Which importance score picks the best cubic operators

Example 1: BF⁻ at 2.25 Å (doublet), in 6-31+G

BF⁻, with its nuclei 2.25 Å apart along z. We keep 11 electrons in 24 localized ROHF/6-31+G orbitals of the doublet, and freeze 4 core electrons. Filled in Hartree–Fock: 1 = s(B), 2 = s(F), 3 = px(F), 4 = pz(F), 5 = py(F). Half filled: 6 = px(B). Empty: 7 = py(B), 8 = pz(B). Outer (empty, and beyond the valence shells): 9–16 = s, s′, px, py, pz, px′, py′, pz′ on B; 17–24 = s, s′, px, py, pz, px′, py′, pz′ on F.

H is the Hamiltonian in these orbitals, defined by its integrals rounded to doubles, and E₀ is its lowest doublet energy, in this finite basis and not the continuum. Energies are in millihartree, measured from the Hartree–Fock energy, rounded to −123.97773 hartree. Hartree–Fock means the solution that our iterations reach, which need not be the lowest. Bounds are proved, rounding errors included, and other numbers are only computed. The bounds are rounded outwards, and the windows between them come from the printed numbers. A solve can stop short of its optimum, usually by under 0.1 millihartree, so two solves of the same program can differ slightly.

A lower bound L comes from a semidefinite program that writes H − L as a sum of squares, plus terms that vanish at this electron number and spin. The P, Q and G conditions supply the squares O†O in which O is a sum of terms a_p a_q (P), of terms a†_p a†_q (Q), or of terms a†_p a_q and a constant (G). The T2′ condition supplies (C + u)†(C + u) + (C + v)(C + v)†, whose three-body parts cancel. Here C is a sum of cubic terms a†_p a_q a_r, and u and v are sums of single annihilators. We take the state with S_z = S, and use the terms of T2′ that change S_z by ½. The dual program minimizes the energy over one- and two-electron density matrices that give the vanishing terms a zero mean and no allowed square a negative one. No real state need have these relaxed density matrices. A square's mean is a quadratic form in its coefficients, so each condition says that this form's matrix has no negative eigenvalue. To write it, we normal-order the terms with respect to Hartree–Fock, and count distinct products of spin-orbital operators as orthonormal.

An upper bound comes from a trial state, for which we try two or more choices of orbitals and starting point, suggested by a rough solve with T2′, and keep the most promising. Apart from the bound, we compute the state's second-order perturbation correction, from a random sample of its terms if there are too many to sum.

A selected-CI trial state of about 500,000 determinants in localized orbitals gives E₀ ≤ −200.7, and second-order perturbation theory would lower its energy by 0.38. P, Q and G give E₀ ≥ −239.0, so the window between the bounds is 38.3 wide.

The whole T2′ matrix has rows for 24³ = 13824 index triples pqr. It gives E₀ ≥ −203.4, a window of 2.7. We now start from no triples, and add them in batches. In each round every score below proposes the remaining triples that it ranks highest, we solve with each proposal, and we keep the one that gains most. The batches' sizes are drawn at random, first as 2% to 4% of all triples and then as 45% to 90% of those that we have, and rounded to one figure. We stop once we have 97% of the whole matrix's gain, or when the next batch, before rounding, would take us past 70% of its triples. The triples pqr and prq go together, with the larger of their scores. We work out the scores with energies in hartree, and add 10⁻⁷ d_p d_q d_r to break ties. Here d_p is how far the trial state's occupation of p lies from Hartree–Fock's, plus 1 if p is half filled, and Γ_ps,qr = Σ_στ ⟨a†_pσ a†_sτ a_rτ a_qσ⟩ is the two-electron density matrix.
- least change: the least of d_p, d_q and d_r.
- product: d_p d_q d_r.
- amplitudes: the sum over s of the squared first-order amplitude (pq|sr)/(|f_p − f_q| + |f_s − f_r|), with f the diagonal of the spin-averaged Fock matrix, when q and r are occupied and p and s empty or the reverse.
- relaxed Γ: the sum of Γ_ps,qr² over s in the present relaxed density matrices, for p and s different from q and r.
- trial Γ: the sum of Γ_ps,qr² over s in the trial state, for p and s different from q and r.
- discrepancy: the sum over s of the squared difference between the present relaxed Γ_ps,qr and the trial state's.
- weighted eigenvectors: the triple's diagonal element in the whole T2′ matrix at the present relaxed density matrices, times its squared coefficient in the ten lowest eigenvectors, each weighted by the size of its eigenvalue, and averaged over pqr and prq.

In order of the orbitals, d = 0.104, 0.012, 0.031, 0.051, 0.035, 1.013, 0.058, 0.060, 0.012, 0.002, 0.015, 0.001, 0.003, 0.007, 0.000, 0.001, 0.011, 0.001, 0.025, 0.024, 0.015, 0.003, 0.003, 0.003.

Before trying a change, we find the lowest and the fifth-lowest eigenvalue of the enlarged T2′ matrix at the present relaxed density matrices, in thousandths. A negative eigenvalue is a violation, and any above −0.05 is shown as 0. For each proposal we also give its two highest triples, and its commonest patterns. A pattern such as e†ff says that p is an empty valence orbital and q and r are filled, and h is half filled, and o is outer.

Round 1, with a batch of at most 400 triples.
score | highest triples | patterns | lowest eigenvalue | fifth
least change | (6,6,6) (1,6,6) | f†ff 16%, f†fe 16% | −45.4 | −19.0
product | (6,6,6) (1,6,6) | f†fh 10% | −17.4 | −4.5
amplitudes | (7,1,1) (1,7,7) | f†oo 40%, o†ff 23%, f†eo 15% | −3.7 | −2.4
relaxed Γ | (8,1,1) (1,8,8) | f†oo 20%, o†ff 17%, f†eo 16% | −17.2 | −4.1
trial Γ | (7,1,1) (1,7,7) | f†oo 29%, o†ff 21%, f†eo 17% | −6.6 | −2.7
discrepancy | (3,6,3) (6,6,3) | f†fo 14%, f†ff 11%, o†fo 10% | −47.6 | −11.5
weighted eigenvectors | (1,7,7) (7,7,1) | f†eo 10% | −58.7 | −24.2
Gains (here and below, from the unrounded bounds), largest first: weighted eigenvectors 6.7, relaxed Γ 4.2, discrepancy 3.0, amplitudes 2.8, least change 2.4, trial Γ 1.7, product 0.49.
The best proposal makes 399 triples and gives E₀ ≥ −232.3, a window of 31.6.

Round 2, with a batch of at most 200 triples.
score | highest triples | patterns | lowest eigenvalue | fifth
least change | (1,8,6) (6,8,1) | f†ff 23%, f†fe 16%, e†ff 12% | −3.1 | −0.6
product | (3,6,6) (6,19,6) | h†fo 12%, o†fh 11%, f†fh 10% | −3.1 | −1.7
amplitudes | (11,6,6) (6,11,11) | f†oo 42%, o†ff 30%, f†eo 15% | −4.0 | −2.8
relaxed Γ | (19,5,3) (20,5,3) | f†oo 30%, o†ff 27%, f†eo 13% | −4.3 | −3.6
trial Γ | (19,5,3) (20,5,3) | f†oo 35%, o†ff 26%, f†eo 12% | −4.1 | −2.9
discrepancy | (2,6,2) (4,6,4) | o†fo 20%, f†fo 17%, f†ff 15% | −4.4 | −2.3
weighted eigenvectors | (3,19,19) (5,20,19) | f†oo 22%, o†ff 17%, f†eo 10% | −7.1 | −5.2
Gains, largest first: amplitudes 3.3, relaxed Γ 3.3, weighted eigenvectors 3.2, trial Γ 2.6, discrepancy 1.1, product 0.45, least change 0.20.
The best proposal makes 598 triples and gives E₀ ≥ −229.0, a window of 28.3.

Round 3, with a batch of at most 300 triples.
score | highest triples | patterns | lowest eigenvalue | fifth
least change | (1,8,6) (6,8,1) | f†ff 15%, f†fe 11% | −4.2 | −2.9
product | (3,6,6) (6,19,6) | h†fo 14%, f†ho 12%, o†fh 11% | −4.3 | −2.2
amplitudes | (16,4,3) (18,2,2) | f†oo 48%, o†ff 22%, f†eo 13% | −3.1 | −1.3
relaxed Γ | (6,5,3) (9,7,1) | o†ff 23%, f†eo 17%, f†oo 15% | −2.5 | −2.1
trial Γ | (14,6,4) (3,19,5) | f†oo 29%, o†ff 16%, f†eo 13% | −2.5 | −1.8
discrepancy | (2,6,2) (4,6,4) | f†fo 25%, o†fo 13%, f†ff 10% | −4.9 | −2.5
weighted eigenvectors | (6,12,6) (9,7,1) | f†eo 11%, f†ho 11% | −7.9 | −4.2
Gains, largest first: relaxed Γ 4.1, weighted eigenvectors 4.0, amplitudes 3.9, trial Γ 3.0, discrepancy 2.9, least change 1.7, product 0.93.
The best proposal makes 898 triples and gives E₀ ≥ −224.9, a window of 24.2.

Round 4, with a batch of at most 500 triples.
score | highest triples | patterns | lowest eigenvalue | fifth
least change | (6,8,1) (6,8,7) | f†fo 12% | −6.1 | −4.7
product | (6,19,6) (19,6,6) | h†fo 14%, o†ho 11%, f†ho 10% | −4.7 | −2.8
amplitudes | (12,6,6) (4,21,18) | f†oo 53%, o†ff 14% | −1.7 | −1.2
relaxed Γ | (20,3,3) (19,5,5) | f†oo 35%, o†ff 20% | −3.9 | −2.4
trial Γ | (13,6,1) (6,14,9) | f†oo 35%, o†ff 13% | −2.1 | −1.7
discrepancy | (2,6,2) (4,6,4) | f†fo 30% | −5.4 | −3.4
weighted eigenvectors | (6,12,6) (6,15,6) | f†fo 15%, f†oo 12% | −8.9 | −5.9
Gains, largest first: weighted eigenvectors 8.4, discrepancy 5.4, relaxed Γ 4.8, trial Γ 3.1, least change 3.0, amplitudes 3.0, product 2.1.
The best proposal makes 1397 triples and gives E₀ ≥ −216.5, a window of 15.8.

Round 5, with a batch of at most 1000 triples.
score | highest triples | patterns | lowest eigenvalue | fifth
least change | (6,8,7) (7,8,6) | o†fo 15% | −2.0 | −1.4
product | (19,6,6) (20,6,6) | o†ho 16%, h†fo 12% | −2.3 | −1.4
amplitudes | (12,6,6) (4,21,16) | f†oo 54%, o†ff 13%, h†oo 12% | −1.0 | −0.9
relaxed Γ | (24,5,5) (24,3,3) | f†oo 37%, o†ff 15% | −1.6 | −1.4
trial Γ | (1,14,9) (1,13,11) | f†oo 32%, o†fo 14%, o†ff 11% | −1.5 | −1.3
discrepancy | (2,12,2) (12,7,2) | f†oo 20%, f†fo 17%, o†ff 14% | −2.0 | −1.6
weighted eigenvectors | (12,5,5) (17,20,17) | o†fo 17%, f†oo 13% | −3.3 | −3.0
Gains, largest first: weighted eigenvectors 5.5, discrepancy 4.7, relaxed Γ 4.3, trial Γ 4.2, amplitudes 2.8, least change 2.0, product 1.8.
The best proposal makes 2397 triples and gives E₀ ≥ −211.0, a window of 10.3.

Round 6, with a batch of at most 2000 triples.
score | highest triples | patterns | lowest eigenvalue | fifth
least change | (6,8,7) (7,8,6) | o†fo 19%, o†oo 15%, f†fo 12% | −1.0 | −0.7
product | (20,6,6) (5,6,1) | o†ho 14%, f†fo 11% | −1.3 | −0.7
amplitudes | (12,6,6) (1,13,11) | f†oo 36% | −1.0 | −0.7
relaxed Γ | (3,22,18) (5,23,18) | f†oo 31%, o†fo 15% | −1.5 | −1.1
trial Γ | (1,14,9) (1,13,11) | f†oo 26%, o†fo 19% | −1.4 | −1.1
discrepancy | (2,12,2) (12,7,2) | f†oo 26%, o†fo 20% | −1.6 | −1.0
weighted eigenvectors | (2,4,4) (22,19,4) | o†fo 21%, o†oo 15%, f†oo 12% | −2.3 | −1.6
Gains, largest first: weighted eigenvectors 5.7, trial Γ 4.4, relaxed Γ 4.2, discrepancy 4.1, least change 2.2, amplitudes 2.1, product 1.8.
The best proposal makes 4396 triples and gives E₀ ≥ −205.2, a window of 4.5.

Round 7, with a batch of at most 3000 triples.
score | highest triples | patterns | lowest eigenvalue | fifth
least change | (6,8,7) (7,8,6) | o†oo 26%, o†fo 21% | −0.5 | −0.3
product | (20,6,6) (5,6,1) | o†fo 17%, o†ho 11%, f†fo 10% | −0.7 | −0.4
amplitudes | (12,6,6) (6,12,12) | f†oo 18%, o†fo 12%, o†ho 10% | −0.6 | −0.4
relaxed Γ | (1,15,9) (7,15,9) | o†fo 26%, f†oo 16%, o†oo 15% | −0.7 | −0.5
trial Γ | (4,13,11) (1,18,11) | o†fo 26%, o†oo 17%, f†oo 15% | −0.6 | −0.5
discrepancy | (2,12,2) (2,15,2) | o†fo 26%, o†oo 15%, f†oo 15% | −0.9 | −0.6
weighted eigenvectors | (19,7,7) (20,6,6) | o†oo 25%, o†fo 25%, o†eo 13% | −0.9 | −0.7
Gains, largest first: discrepancy 1.4, relaxed Γ 1.4, trial Γ 1.4, weighted eigenvectors 1.3, product 0.95, least change 0.86, amplitudes 0.86.
The best proposal makes 7395 triples and gives E₀ ≥ −203.8, a window of 3.1.

So 53% of the triples gain 35.2 of the possible 35.6, or 99%.

Example 2: F···H···AlH₂ with H1 1.16 Å from F and 1.78 Å from Al (doublet), in 6-31G

The definitions and methods carry over from above, with every symbol now referring to this example.

The reacting complex F···H···AlH₂, with H1 1.16 Å from F and 1.78 Å from Al, in a straight line. Its nuclei are fixed at these points, in Å:
H1 0 0 0.713
F 0 0 1.873
Al 0 0 −1.067
H4 0 −1.345 −1.844
H5 0 1.345 −1.844
We keep 13 electrons in 22 localized ROHF/6-31G orbitals of the doublet, and freeze 12 core electrons. Filled in Hartree–Fock: 1 = σ(H1–F), 2 = s(F), 3 = px(F), 4 = py(F), 5 = σ(Al–H4), 6 = σ(Al–H5). Half filled: 7 = pz(F) + sp(Al). Empty: 8 = σ*(F–H1–Al), 9 = px(Al), 10 = σ*(Al–H4), 11 = σ*(Al–H5). Outer (empty, and beyond the valence shells): 12 = s on H1; 13–16 = s, px, py, pz on F; 17–20 = s, px, py, pz on Al; 21 = s on H4; 22 = s on H5.

Energies are in millihartree, measured from the Hartree–Fock energy, rounded to −342.92646 hartree.

A selected-CI trial state of about 2 million determinants in localized orbitals gives E₀ ≤ −191.3, and second-order perturbation theory would lower its energy by 0.09. P, Q and G give E₀ ≥ −222.0, so the window between the bounds is 30.7 wide.

The whole T2′ matrix has rows for 22³ = 10648 index triples pqr. It gives E₀ ≥ −192.2, a window of 0.9. We now start from no triples, and add them in batches. Here d_p is how far the trial state's occupation of p lies from Hartree–Fock's, plus 1 if p is half filled.
- occupied indices: how many of p, q and r are occupied in Hartree–Fock.
- occupied annihilators: how many of q and r are occupied in Hartree–Fock.
- integrals: the sum of (pq|sr)² over s ≠ r.
- eigenvectors: the squared coefficient of the triple in the ten lowest eigenvectors of the whole T2′ matrix at the present relaxed density matrices, each weighted by the size of its eigenvalue, and averaged over pqr and prq.

In order of the orbitals, d = 0.040, 0.011, 0.018, 0.018, 0.036, 0.036, 1.003, 0.032, 0.009, 0.025, 0.025, 0.002, 0.008, 0.016, 0.016, 0.008, 0.003, 0.001, 0.004, 0.004, 0.002, 0.002.

Round 1, with a batch of at most 300 triples.
score | highest triples | patterns | lowest eigenvalue | fifth
least change | (7,7,7) (1,7,7) | f†fe 18%, e†fe 12% | −12.7 | −11.1
occupied indices | (7,7,7) (1,7,7) | f†ff 58%, f†fh 24%, h†ff 12% | −2.8 | −0.7
occupied annihilators | (7,7,7) (1,7,7) | o†fh 31%, f†fh 24%, e†fh 16% | −6.2 | −1.2
integrals | (2,7,2) (3,7,3) | f†fo 19%, o†fo 18%, f†ff 11% | −4.5 | −2.6
eigenvectors | (5,5,5) (6,6,6) | f†fe 17%, e†fe 16%, f†ff 12% | −16.7 | −13.4
weighted eigenvectors | (6,11,11) (5,10,10) | f†ee 12% | −20.4 | −13.1
Gains (here and below, from the unrounded bounds), largest first: weighted eigenvectors 5.3, eigenvectors 3.3, least change 3.1, integrals 2.8, occupied annihilators 0.46, occupied indices 0.03.
The best proposal makes 300 triples and gives E₀ ≥ −216.6, a window of 25.3.

Round 2, with a batch of at most 200 triples.
score | highest triples | patterns | lowest eigenvalue | fifth
least change | (1,7,7) (6,7,7) | e†fe 24%, f†fe 20% | −3.5 | −2.5
occupied indices | (1,7,7) (6,7,7) | f†ff 52%, f†fh 30%, h†ff 12% | −3.6 | −1.4
occupied annihilators | (1,7,7) (6,7,7) | f†fh 30%, o†fh 29%, e†fh 15% | −3.3 | −2.0
integrals | (2,7,2) (3,7,3) | f†fo 22%, o†fo 21%, o†oo 15% | −4.2 | −2.4
eigenvectors | (1,7,7) (2,6,2) | f†ff 14%, f†fh 13%, e†fe 13% | −5.6 | −3.7
weighted eigenvectors | (3,14,13) (4,15,13) | f†eo 16%, f†oo 14% | −6.3 | −4.2
Gains, largest first: weighted eigenvectors 5.4, integrals 3.4, eigenvectors 3.3, least change 1.7, occupied annihilators 1.3, occupied indices 0.82.
The best proposal makes 500 triples and gives E₀ ≥ −211.2, a window of 19.9.

Round 3, with a batch of at most 400 triples.
score | highest triples | patterns | lowest eigenvalue | fifth
least change | (6,7,1) (6,1,1) | f†fe 24%, f†ff 18%, e†fe 16% | −2.4 | −2.1
occupied indices | (3,7,7) (7,7,3) | f†ff 45%, f†fh 13% | −1.9 | −1.5
occupied annihilators | (11,7,7) (10,7,7) | o†fh 28%, f†ff 24%, e†ff 13% | −2.1 | −1.1
integrals | (2,2,1) (3,8,3) | f†fo 22%, o†fo 18%, o†oo 11% | −2.9 | −2.4
eigenvectors | (15,15,8) (7,10,5) | f†ff 14%, f†fe 12%, e†fe 10% | −3.7 | −3.0
weighted eigenvectors | (13,4,4) (13,3,3) | f†eo 12% | −4.7 | −3.1
Gains, largest first: integrals 7.1, weighted eigenvectors 6.7, eigenvectors 5.3, occupied annihilators 2.0, least change 1.4, occupied indices 1.4.
The best proposal makes 900 triples and gives E₀ ≥ −204.1, a window of 12.8.

Round 4, with a batch of at most 500 triples.
score | highest triples | patterns | lowest eigenvalue | fifth
least change | (6,7,1) (6,1,1) | f†fe 26%, f†ff 18%, e†fe 16% | −2.5 | −1.9
occupied indices | (3,7,7) (7,7,3) | f†ff 30%, h†fo 12%, o†fh 10% | −2.0 | −1.3
occupied annihilators | (11,7,7) (10,7,7) | f†ff 28%, o†fh 21%, e†ff 15% | −1.8 | −1.0
integrals | (8,15,8) (8,14,8) | o†eo 14%, o†oo 13%, f†fo 11% | −1.4 | −1.1
eigenvectors | (7,11,6) (7,10,5) | f†fe 14%, e†fe 11% | −3.7 | −2.7
weighted eigenvectors | (7,17,8) (5,6,6) | f†eo 14% | −4.8 | −3.1
Gains, largest first: weighted eigenvectors 4.9, integrals 3.4, eigenvectors 3.4, occupied annihilators 2.4, occupied indices 2.1, least change 1.9.
The best proposal makes 1400 triples and gives E₀ ≥ −199.2, a window of 7.9.

Round 5, with a batch of at most 800 triples.
score | highest triples | patterns | lowest eigenvalue | fifth
least change | (6,1,1) (5,1,1) | f†fe 11% | −0.6 | −0.5
occupied indices | (3,7,7) (7,7,3) | f†fe 16%, h†fo 14%, f†ff 14% | −0.6 | −0.4
occupied annihilators | (3,7,7) (7,7,3) | o†ff 40%, f†ff 14%, e†ff 11% | −0.9 | −0.8
integrals | (8,15,8) (8,14,8) | o†oo 16%, o†eo 16%, o†fo 11% | −1.0 | −0.7
eigenvectors | (15,15,5) (15,15,6) | o†fo 14%, o†eo 14%, e†fo 13% | −1.6 | −1.2
weighted eigenvectors | (16,4,2) (8,7,3) | f†oo 8.4% | −1.5 | −1.2
Gains, largest first: weighted eigenvectors 4.2, occupied annihilators 3.6, integrals 3.1, eigenvectors 2.4, least change 1.1, occupied indices 1.1.
The best proposal makes 2200 triples and gives E₀ ≥ −195.0, a window of 3.7.

Round 6, with a batch of at most 1000 triples.
score | highest triples | patterns | lowest eigenvalue | fifth
least change | (5,8,1) (6,8,1) | f†fe 14% | −0.3 | −0.2
occupied indices | (3,7,7) (3,7,6) | f†fo 28%, f†fe 15%, o†ff 12% | −0.3 | −0.2
occupied annihilators | (3,7,7) (14,7,7) | o†ff 26%, o†ho 10% | −0.4 | −0.3
integrals | (8,16,4) (8,16,3) | o†oo 19%, o†eo 16%, o†fo 11% | −0.4 | −0.3
eigenvectors | (15,16,1) (11,11,3) | o†fo 25%, o†eo 20%, e†fo 14% | −0.6 | −0.5
weighted eigenvectors | (3,13,13) (2,16,14) | f†oo 12% | −0.7 | −0.5
Gains, largest first: weighted eigenvectors 1.4, occupied annihilators 1.1, integrals 1.1, eigenvectors 1.1, occupied indices 0.73, least change 0.48.
The best proposal makes 3199 triples and gives E₀ ≥ −193.6, a window of 2.3.

Round 7, with a batch of at most 2000 triples.
score | highest triples | patterns | lowest eigenvalue | fifth
least change | (3,7,6) (3,7,5) | f†fo 11% | −0.2 | −0.2
occupied indices | (3,7,6) (3,7,5) | f†fo 29%, o†ff 12% | −0.2 | −0.2
occupied annihilators | (19,7,7) (21,7,7) | f†fo 19%, o†ff 12%, o†fe 12% | −0.3 | −0.2
integrals | (2,20,2) (21,21,19) | o†oo 21%, o†fo 14%, o†eo 14% | −0.2 | −0.2
eigenvectors | (18,18,5) (18,18,6) | o†fo 31%, o†eo 18%, o†oo 17% | −0.3 | −0.3
weighted eigenvectors | (15,12,4) (18,1,1) | o†fo 17% | −0.4 | −0.3
Gains, largest first: weighted eigenvectors 1.0, occupied annihilators 0.81, integrals 0.79, occupied indices 0.76, eigenvectors 0.68, least change 0.50.
The best proposal makes 5199 triples and gives E₀ ≥ −192.6, a window of 1.3.

So 49% of the triples gain 29.4 of the possible 29.8, or 99%.